Sturmian bounds for H₈⁷⁺ as a staggered trigonal dumbbell

Nucleus 1 (charge 1) is at (0,0,0.9); nucleus 2 (charge 1) is at (0,0,−0.9); nuclei 3–5 (charge 1) are at height z = 1.8, 0.9 from the z axis, at azimuths 0°, 120° and 240°; nuclei 6–8 (charge 1) are at height z = −1.8, 0.9 from the z axis, at azimuths 60°, 180° and 300°. They are held fixed. An electron in ℝ³, at distances r₁, …, r₈ from them, has H = −½Δ − 1/r₁ − … − 1/r₈ in atomic units. We enclose its ground energy E.

Bounds are rounded outwards (lower ones down, upper ones up), and the ratios Mv/v up for E's lower bound and down for its upper one. Gaps and percentages of −E come from the printed bounds.

The point group D₃d makes the sites within {1,2} and {3–8} equivalent. The table gives the distances Rᵢⱼ, the potential of the other charges Zⱼ, and ⟨H⟩ (rounded up) in each nucleus's own 1s orbital. Distances, overlaps and matrices are shown rounded, but used unrounded.
site | to 1 | to 2 | to 3 | to 4 | to 5 | to 6 | to 7 | to 8 | Σ Zⱼ/Rᵢⱼ | 1s energy
1 | 0 | 1.8 | 1.27 | 1.27 | 1.27 | 2.85 | 2.85 | 2.85 | 3.97 | −3.99
3 | 1.27 | 2.85 | 0 | 1.56 | 1.56 | 3.71 | 4.02 | 3.71 | 3.21 | −3.41
Site 1 gives E ≤ −3.99, and merging all 8 units of charge gives E ≥ −32.

In the inner product of −½Δ + k²/2, k/rᵢ = Σₙ Pᵢₙ/n, where Pᵢₙ projects on the n² Sturmians of shell n about site i (hydrogen orbitals, all with exponent k). So H ≥ −k²/2 exactly when K = Σ ZᵢPᵢₙ/n is at most k (Birman–Schwinger). Past shell N, replacing 1/n by 1/(N+1) raises K and gives a lower bound on E, while replacing it by 0 gives an upper bound. As Σₙ Pᵢₙ = 1, either leaves a finite matrix.

For N = 1, K ≤ 4 + ½Σ ZᵢPᵢ₁, and that sum's nonzero eigenvalues are those of Mᵢⱼ = S(Rᵢⱼ)Zⱼ, with the overlap S(R) = (1+kR)e^(−kR). For a positive v, the top one lies between the least and greatest (Mv)ᵢ/vᵢ (Collatz–Wielandt). At k = 4.6, S(1.27) = 0.020, S(1.56) = 0.0063, S(1.8) = 0.0024 and the rest are under 0.0005. Here are M, with its columns summed over equivalent sites, and a v:
M | 1,2 | 3–8 | v | Mv/v
1 | 1.002 | 0.059 | 1 | 1.062
3 | 0.020 | 1.013 | 1 | 1.033
So K ≤ 4 + 1.062/2 ≤ 4.6, and E ≥ −10.58.
For the upper bound, K ≥ Σ ZᵢPᵢ₁. At k = 1.85, S(1.27) = 0.318, S(1.56) = 0.217, S(1.8) = 0.155, S(2.85) = 0.032, S(3.71) = 0.0082 and S(4.02) = 0.0049. Here are M, with its columns summed over equivalent sites, and a v:
M | 1,2 | 3–8 | v | Mv/v
1 | 1.155 | 1.052 | 3 | 1.856
3 | 0.351 | 1.456 | 2 | 1.981
So K reaches 1.856 ≥ 1.85, and E ≤ −1.71125.

More shells, with k tuned, give these bounds in interval arithmetic. Only functions invariant under D₃d are needed, as the ground state is positive.
N | functions | tail 8/(N+1) | lower | upper | gap/(−E) | time
1 | 2 | 4 | −10.3 | −1.7 | 194% | 50 ms
2 | 7 | 8/3 | −6.12 | −2.73 | 77% | 40 ms
3 | 16 | 2 | −5.07 | −3.37 | 38% | 30 ms
4 | 31 | 8/5 | −4.69 | −3.82 | 20% | 40 ms
6 | 83 | 8/7 | −4.47 | −4.26 | 4.7% | 50 ms
8 | 174 | 8/9 | −4.442 | −4.399 | 0.97% | 0.1 s
12 | 514 | 8/13 | −4.4342 | −4.4258 | 0.19% | 0.7 s
16 | 1137 | 8/17 | −4.4325 | −4.4282 | 0.097% | 2.5 s
19 | 1841 | 2/5 | −4.4319 | −4.4291 | 0.063% | 8.1 s
From N = 12 to 19 the gap falls like N^−2.4. The upper bound passes site 1's −3.99 by N = 6. An uncertified Ritz calculation in 380 Gaussians gives −4.4309.

A cut only misprices the weight beyond it. Here, uncertified, are the N = 19 trial state's weights ⟨Pᵢₙ⟩ in percent, the Gaussians' ⟨1/rᵢ⟩ = −∂E/∂Zᵢ, and the same derivative of the N = 2 lower bound.
site | n=1 | 2 | 3 | 4 | 5 | n>5 | ⟨1/rᵢ⟩ | at N=2
1 | 27.2 | 24.7 | 15.3 | 15.7 | 10.8 | 6.3 | 0.933 | 1.46
3 | 6.5 | 16.7 | 22.6 | 14.6 | 10.5 | 29.1 | 0.585 | 1.21
So ⟨−½Δ⟩ ≈ −4.431 + 2×0.933 + 6×0.585 ≈ 0.95. Cutting only some sites from 12 shells to 2 drops the lower bound from −4.435 to −5.666 for {3–8} (28% of −E) and −4.600 for {1,2} (3.7%).

Changing the charge of {3–8}, at N = 12:
charge | E
0.25 | [−1.9357, −1.9326]
0.5 | [−2.7404, −2.7363]
0.75 | [−3.5721, −3.5666]
1 | [−4.4342, −4.4258]
1.25 | [−5.331, −5.316]
1.5 | [−6.266, −6.237]
E is concave in it, with slope −6⟨1/r₃⟩. So the chords from 1 to 0.75 and 1.25 prove 0.56 ≤ ⟨1/r₃⟩ ≤ 0.604.